Weighted clusters for the spin-1/2 XXZ model in a field on the line graph of the NbO net, J = (1, 1), Δ = 3, h = 3

Spins 1/2 sit on the infinite line graph of the NbO net (a site on each of its bonds, with two sites joined if those bonds meet). Its 3D cell has six sites (A1 to A6), and A4(−1,−1,−1) is A4 shifted by (−1,−1,−1) cells. Each cell's 18 bonds form two symmetry classes:
class 1, J₁ = 1: A1–A2, A1–A3, A1–A4, A1–A5, A2–A4(−1,−1,−1), A2–A5(0,−1,0), A2–A6(−1,−1,0), A3–A4(−1,0,0), A3–A5(0,0,1), A3–A6(−1,−1,0), A4–A6, A5–A6 (making a connected net)
class 2, J₂ = 1: A1–A6, A1–A6(−1,−1,0), A2–A3, A2–A3(0,−1,−1), A4–A5, A4–A5(1,0,1) (making chains)
H = Σ J (SˣᵢSˣⱼ + SʸᵢSʸⱼ + Δ SᶻᵢSᶻⱼ) − h Σ Sᶻᵢ counts each bond once, with Δ = 3, h = 3 and ħ = 1. Bound the ground-state energy per site, e.

Bounds are rounded outwards (lower ones down, upper ones up), and a tiny safety margin can shift even round values. Gaps and percentages come from the printed numbers.

Let t₁, t₂ be the means of ⟨SˣSˣ + SʸSʸ⟩ over each class, z₁, z₂ those of ⟨SᶻSᶻ⟩ over each class and m that of ⟨Sᶻ⟩ over the sites. Then e = 2t₁ + t₂ + 6z₁ + 3z₂ − 3m. Let each bond take the field 0.5 |J| from each end. One bond splits by its total Sᶻ, with levels −1.25, −0.25, 0.25, 1.25. Term by term, e ≥ −3 × 1.25 = −3.7500.

Any state bounds e from above. These repeat a unit along the given cell vectors, perhaps with commuting or disjoint gates on top, so that interval arithmetic can evaluate them on the infinite lattice.
optimized unit | repeated by | e ≤
twelve unentangled spins | (1,1,2) (1,0,0) (0,1,0) | −0.7883
twelve spins with 36 commuting gates exp(−iθSᶻSᶻ), one a bond, in local axes | (1,1,2) (1,0,0) (0,1,0) | −0.9065
one 14-site and one 10-site cluster | (1,2,1) (1,1,−1) (1,0,1) | −0.9068
one 14-site and one 10-site cluster joined by five 4-site gates | (1,2,1) (1,1,−1) (1,0,1) | −0.9379

For Anderson's cluster bound, spread one cell's total couplings, 12 for t₁, 6 for t₂, 36 for z₁, 18 for z₂ and −18 for m, over the matching terms in a cluster, to make an operator W. Averaged over its symmetry copies, ⟨W⟩ = 6e in the ground state, so e ≥ λ/6 for its lowest eigenvalue λ. The weights can be tuned, and other terms added with weights that cancel over equivalent places, since neither changes that average. These are six of 49 clusters tried with tuned weights, each the best trade-off of bound and simplicity in its size range, except V, picked as a weaker contrast:
I, a tetrahedron: A1, A4, A5, A6
II, A1 with its six neighbours: A1, A6, A6(−1,−1,0), A2, A3, A4, A5
III, A1 with its six neighbours and two further sites: A1, A6, A6(−1,−1,0), A1(1,1,0), A1(−1,−1,0), A2, A3, A4, A5
IV, a triangle with nine of its ten neighbours: A1, A5, A6, A4, A2(0,1,0), A3(0,0,−1), A1(1,1,0), A6(−1,−1,0), A2, A3, A2(1,1,0), A3(1,1,0)
V, a tetrahedron with eight of its twelve neighbours: A1, A4, A5, A6, A2, A3, A2(0,1,0), A3(1,0,0), A3(0,0,−1), A2(1,1,0), A3(1,1,0), A2(1,1,1)
VI, a triangle with its ten neighbours and one further site: A1, A5, A6, A4, A4(−1,0,−1), A5(1,0,1), A2(0,1,0), A3(0,0,−1), A1(1,1,0), A6(−1,−1,0), A2, A3, A2(1,1,0), A3(1,1,0)

The table has certified lower bounds on e, with the number of free weights in brackets. The gap is from a row's best bound to the best trial state's energy, relative to that energy's magnitude, 0.9379.
cluster | sites | bonds by class | equal weights | tuned weights | added pair terms | added three-site terms | gap | seconds
I | 4 | 4+2 | −1.2501 | none free | none free | none free | 33% | <0.1
II | 7 | 8+4 | −1.2845 | −1.1032 (6) | none free | −1.1003 (13) | 17% | 0.6
III | 9 | 8+6 | −1.9336 | −1.1028 (9) | −1.1024 (13) | −1.0998 (40) | 17% | 2
IV | 12 | 14+7 | −1.3082 | −1.0819 (21) | −1.0796 (31) | −1.0667 (150) | 14% | 51
V | 12 | 12+6 | −1.5259 | −1.2501 (5) | none free | −1.2501 (12) | 33% | 4
VI | 14 | 16+9 | −1.2713 | −1.0676 (29) | −1.0669 (57) | not run | 14% | 51
On IV, tuned weights close 61% of the gap from −1.3082, added pair terms 0.62% and added three-site terms 3.5%. The 9 sites of III beat the 12 of V by 0.1503.

Number the sites of II from 1 to 7. Each row's terms share its weight evenly.
for | terms | equal weight | mean in a ground state of that W | tuned weight
t₁ | 1–4, 1–5, 1–6, 1–7 | 6 | −0.081 | 9.15
t₁ | 2–6, 2–7, 3–4, 3–5 | 6 | −0.167 | 2.85
t₂ | 1–2, 1–3 | 3 | −0.081 | 4.575
t₂ | 4–5, 6–7 | 3 | −0.167 | 1.425
z₁ | 1–4, 1–5, 1–6, 1–7 | 18 | −0.072 | 21.357
z₁ | 2–6, 2–7, 3–4, 3–5 | 18 | −0.083 | 14.643
z₂ | 1–2, 1–3 | 9 | −0.072 | 10.678
z₂ | 4–5, 6–7 | 9 | −0.083 | 7.322
m | 1 | −18/7 | −0.364 | −5.944
m | 2, 3 | −36/7 | 0.144 | −4.019
m | 4, 5, 6, 7 | −72/7 | 0.144 | −8.037
Equal weights let m be −0.364 on site 1 but 0.144 on the equivalent site 2. Tuning gives these two terms the weights −5.9 and −2.0, and both means become 0.108 in a mixture of the tuned W's lowest states. For total Sᶻ = −3/2, −1/2, 1/2, 3/2, 5/2, W's lowest levels are −3.3359, −6.5502, −6.6193, −6.6186, −6.6186, and no other sector goes below the least of them. With these rounded weights, interval Cholesky factorization proves W ≥ −6.6193, so e ≥ −1.1033. The table's −1.1032 comes from a separate certificate, with the weights tuned to seven decimals.

The best lower bound is the table's entry for IV with added three-site terms, whose certificate isn't printed. So −1.0667 ≤ e ≤ −0.9379, which is 0.1496 to 0.2784 below the unentangled state's −0.7883.
uncertified mean | optimum of cluster IV | best trial state | difference × coefficient in e
t₁ | −0.1127 | −0.0685 | 0.0884
t₂ | −0.1062 | −0.0998 | 0.0064
z₁ | −0.0495 | −0.0319 | 0.1056
z₂ | −0.0517 | −0.0659 | −0.0426
m | 0.0944 | 0.1040 | −0.0288
The last column adds up to 0.1290, which differs from cluster IV's gap of 0.1288 owing to rounding.

Retuning cluster IV, without added terms, at other values of h gives these bounds, beside some of its uncertified means:
h | e ≥ | m
0 | −0.9731 | 0.00
1 | −0.9840 | 0.02
2 | −1.0136 | 0.05
4 | −1.1992 | 0.14
5 | −1.3980 | 0.23
7 | −1.8978 | 0.26
Used as a trial state at another h, the original ground state has energy e + (−m)(h − 3), which can't be below that row's bound. Since e ≤ −0.9379, h = 5 gives m ≤ (−1.3980 + 0.9379)/(−2) ≤ 0.231 and h = 0 gives m ≥ (−0.9731 + 0.9379)/3 ≥ −0.012.